Bound states of a waveguide junction with three leads

· A · · · · ↑ ·
← B · C · D E ·
· F · G H I J K
L M N O P Q · ·
· R · ↓ · S · ·

The lettered columns are 2, 2, 3, 3, 3, 3, 3 and 3 wide, and the rows, from the top, 2, 3, 2, 3 and 2 high. Each arrow continues its row or column to infinity. With hard walls, bound the eigenvalues λₙ of −∇² below the continuum.

Bounds are rounded outwards (lower ones down, upper ones up). Gaps and binding energies come from the printed numbers.

The leads are 3 wide, so the continuum's edge is π²/9 = 1.096623. Cutting off the leads and separating these pieces, with Neumann conditions on all sides that aren't entirely wall, can only lower any level that lies below the edge:

piece | size | hard on | levels/π²
AB | 2×5 | right, top | (1/4)² + (1/10)² = 29/400; too high: (1/4)² + (3/10)² = 61/400
C | 3×3 | left, right, top | too high: (1/3)² + (1/6)² = 5/36
DE | 6×3 | left, right | (1/6)² + 0 = 1/36; too high: (1/3)² + 0 = 1/9
F | 2×2 | left, right | too high: (1/2)² + 0 = 1/4
GO | 3×5 | no side | 0 + 0 = 0; 0 + (1/5)² = 1/25; too high: (1/3)² + 0 = 1/9
HP | 3×5 | bottom, top | 0 + (1/5)² = 1/25; too high: (1/3)² + (1/5)² = 34/225
IQS | 3×7 | bottom | 0 + (1/14)² = 1/196; 0 + (3/14)² = 9/196; too high: (1/3)² + (1/14)² = 205/1764
JK | 6×2 | right, bottom | (1/12)² + (1/4)² = 5/72; too high: (1/4)² + (1/4)² = 1/8
LM | 4×3 | left | (1/8)² + 0 = 1/64; too high: (1/8)² + (1/3)² = 73/576
N | 3×3 | bottom, top | too high: 0 + (1/3)² = 1/9
R | 2×2 | left, right, bottom | too high: (1/2)² + (1/4)² = 5/16

With nine values below 1/9, at most nine levels lie there. Hard walls around DEIJ (6×5, with 61/900) and GHOP (6×5, with 61/900) prove at least two.

Cut each lead off. A hard wall at the cut raises the levels. A Robin wall with the coefficient κ = √(t − ε), where t is that lead's threshold, can only lower any level that lies below the energy ε. With ε at the edge, finite elements (Lehmann–Goerisch from below, Ritz from above) bracket the count:

lead kept, in widths | Robin levels ≥ | hard levels ≤ | count | time
0 | 0.3924, 0.5065, 0.6689, 0.9754, 1.055, 1.145 | 0.4377, 0.5964, 0.7798, 1.004, 1.222 | 4 to 5 | 0.5 s
1/2 | 0.4192, 0.5490, 0.7146, 0.9886, 1.068, 1.138 | 0.4225, 0.5580, 0.7310, 0.9966, 1.140 | 4 to 5 | 0.7 s
3/2 | 0.4208, 0.5533, 0.7222, 0.9920, 1.075, 1.121 | 0.4209, 0.5536, 0.7228, 0.9934, 1.096, 1.169 | 5 | 0.6 s

Putting ε at each level gives the lower bounds below, and trial tails that decay at the rate κ give the upper ones. Binding is the edge minus the upper bound.

n | κ | lower | upper | binding/edge | gap/binding
1 | 0.8219 | 0.420860 | 0.420868 | 61.6% | 0.0012%
2 | 0.7369 | 0.553451 | 0.553461 | 49.5% | 0.0018%
3 | 0.6115 | 0.722516 | 0.722525 | 34.1% | 0.0024%
4 | 0.3221 | 0.992766 | 0.992783 | 9.47% | 0.016%
5 | 0.1231 | 1.08143 | 1.08145 | 1.38% | 0.13%

So exactly five levels lie below the edge. The maps give the trial probabilities in percent (uncertified), with the sign of ψ, or ± where both signs matter.

n = 1, with 1% in the leads:
 · <1  ·  ·  ·  ·  ·  ·
 · <1  · <1  ·  4  3  ·
 · <1  ·  6 13 13  1 <1
<1 <1  1 16 28 14  ·  ·
 · <1  ·  ·  · <1  ·  ·

n = 2, with 2% in the leads:
  ·  <1   ·   ·   ·   ·   ·   ·
  ·  <1   ·  <1   · +18 +20   ·
  ·  <1   ·  −6  ±2 +16  +9  <1
 <1  <1  −1 −17  −6  +3   ·   ·
  ·  <1   ·   ·   ·  <1   ·   ·

n = 3, with 3% in the leads:
  ·  <1   ·   ·   ·   ·   ·   ·
  ·  <1   ·  −1   ·  −7 −16   ·
  ·  <1   ·  −5  +4  ±5  −4  <1
 <1  <1  −3 −19 +11 +21   ·   ·
  ·  <1   ·   ·   ·  +1   ·   ·

n = 4, with 3% in the leads:
  ·  <1   ·   ·   ·   ·   ·   ·
  ·  <1   ·  −1   ·  <1  −1   ·
  ·  +1   ·  −3  −2  +1  <1  <1
 +8 +43 +26  ±5  −2  +3   ·   ·
  ·  +1   ·   ·   ·  <1   ·   ·

n = 5, with 38% in the leads:
  ·  <1   ·   ·   ·   ·   ·   ·
  ·  <1   ·  −1   ·  ±1  −4   ·
  ·  −1   ·  −4  −5  +3  <1  <1
 −3 −14  ±3 +15  −5  +3   ·   ·
  ·  <1   ·   ·   ·  <1   ·   ·